Ground-state energy of soft matter in 7 dimensions with the contact repulsion max(0, 1 − r/2)^(3/2)

Identical classical particles lie in 7 dimensions at mean density 1, with the pair energy v(r) = max(0, 1 − r/2)^(3/2). They may coincide. Bound e₀, the infimum of the energy per particle e over all periodic configurations, with any cell and any number of particles in it.

Bounds are rounded outwards (lower ones down, upper ones up) after allowing for numerical error, which can move even a round value. Unless stated otherwise, gaps come from the printed bounds.

Poisson summation gives, for any smooth and rapidly falling radial h,
e = [ĥ(0) − h(0)]/2 + ½ Σ n (v − h)(r) + ½ Σ m ĥ(k),
where n is the mean number of partners at distance r, m ≥ 0 is the Bragg intensity at |k| > 0 (1 for each reciprocal vector of a lattice), and transforms use exp(−2πik·x). The first term is Cohn and Kumar's bound if h ≤ v and ĥ ≥ 0. Numerically v̂(0) = 33.97, and v̂ dips to −0.19 at k = 0.82, so h = v isn't allowed. The E₇* crystal has its first Bragg shell at 1.346, and putting that at the dip would take (1.346/0.82)⁷ = 32 particles per site.

The best trial crystal from a wider scan, and four of its rivals, with each pair on a site costing v(0) = 1. Both v and e use the unrounded r, and e covers all shells, with the tail bounded.
crystal | per site | first three r (n) on other sites | v(r) | e, at most
E₇ | 16 | 2 (2016), 2.828 (12096), 3.464 (33152) | 0, 0, 0 | 7.51
E₇ | 15 | 1.982 (1890), 2.802 (11340), 3.432 (31080) | 0.000879, 0, 0 | 7.84
E₇ | 17 | 2.017 (2142), 2.853 (12852), 3.494 (35224) | 0, 0, 0 | 8.01
D₇⁺ | 17 | 1.983 (1088), 2.12 (1428), 2.903 (7616) | 0.000792, 0, 0 | 8.44
E₇ | 18 | 2.034 (2268), 2.876 (13608), 3.523 (37296) | 0, 0, 0 | 8.51
Thick alternating slabs of two crystals do better: E₇ with 16 per site (volume 0.99 per particle, e ≤ 7.555) and E₇ with 15 per site (volume 1.05 per particle, e ≤ 7.101). The lever rule gives them 5/6 and 1/6 of the particles, so e₀ ≤ 7.48.

A certificate of degree 3. With x = 0.5πr² and y = πk²/0.5, the transform takes x, x², x³ times e⁻ˣ to 3.5 − y, 15.75 − 9y + y², 86.625 − 74.25y + 16.5y² − y³ times 0.5^(−7/2) e⁻ʸ. So
h = (0.887 + 0.0237x + 0.135x² − 0.0257x³) e⁻ˣ has
ĥ = 0.5^(−7/2) (0.8699375 + 0.669525y − 0.28905y² + 0.0257y³) e⁻ʸ.
Interval arithmetic proves h ≤ v and ĥ ≥ 0. It's nearly tight at r = 0.31 (v = 0.7768, h = 0.7684), r = 2 (v = 0, h = −1.754×10⁻⁵) and k = 0.99 (ĥ = 0.00080). With ĥ(0) = 9.8422 it gives e₀ ≥ 4.4.

Higher degrees, verified in the same way, with the best of five widths. Gaps are relative to the upper bound. The shells (uncertified) are the first with a weight over 0.001 in the relaxed optimum, the cheapest n, m ≥ 0 that obey Poisson's formula to that degree. No configuration need have them.
degree | x/πr² | r (n) | k (m) | lower bound | gap | seconds (for that width)
3 | 0.5 | 0.308 (11.8), 1.999 (2299) | 0.987 (168) | 4.60 | 39% | 0.04
7 | 0.5 | 0.315 (14.6), 1.999 (2086), 2.935 (1.96×10⁴) | 0.935 (131), 1.398 (1063) | 5.67 | 24% | 0.06
15 | 0.5 | 0.333 (15.4), 1.998 (2040), 2.85 (1.29×10⁴) | 0.925 (123), 1.361 (783) | 5.88 | 21% | 0.08
27 | 1 | 0.329 (15.4), 1.998 (2039), 2.844 (1.24×10⁴) | 0.925 (123), 1.357 (775) | 5.89 | 21% | 0.1
41 | 1 | 0.331 (15.4), 1.998 (2038), 2.843 (1.23×10⁴) | 0.925 (123), 1.357 (772) | 5.89 | 21% | 0.3
So 5.89 ≤ e₀ ≤ 7.48.

The gap, from unrounded values, shell by shell in the best trial state (within a slab, m is multiplied by its density):
crystal, per site | shell | n or m | share of gap
E₇, 16 | r = 0 | 15 | 37.9%
E₇, 16 | r = 1.997 | 2016 | 0.3%
E₇, 16 | k = 0.867 | 56.6 | 16.5%
E₇, 16 | k = 1.001 | 127 | 18.6%
E₇, 15 | r = 0 | 14 | 7.1%
E₇, 15 | r = 1.996 | 1890 | 0.2%
E₇, 15 | k = 0.868 | 53.3 | 3.0%
E₇, 15 | k = 1.002 | 120 | 3.5%
The density difference between the slabs, which is intensity near k = 0, supplies 0.2%. Farther shells supply 12.7%.

The last h also proves e₀ ≥ 6.347ρ − 0.457 at every density ρ. If no two particles are closer than r₀, h ≤ v is only needed beyond it, and degree 41 gives no gain for r₀ = 0.3, e ≥ 6.37 for r₀ = 0.5 and e ≥ 9.65 for r₀ = 0.7. So no configuration that keeps all particles 0.7 apart can reach e₀.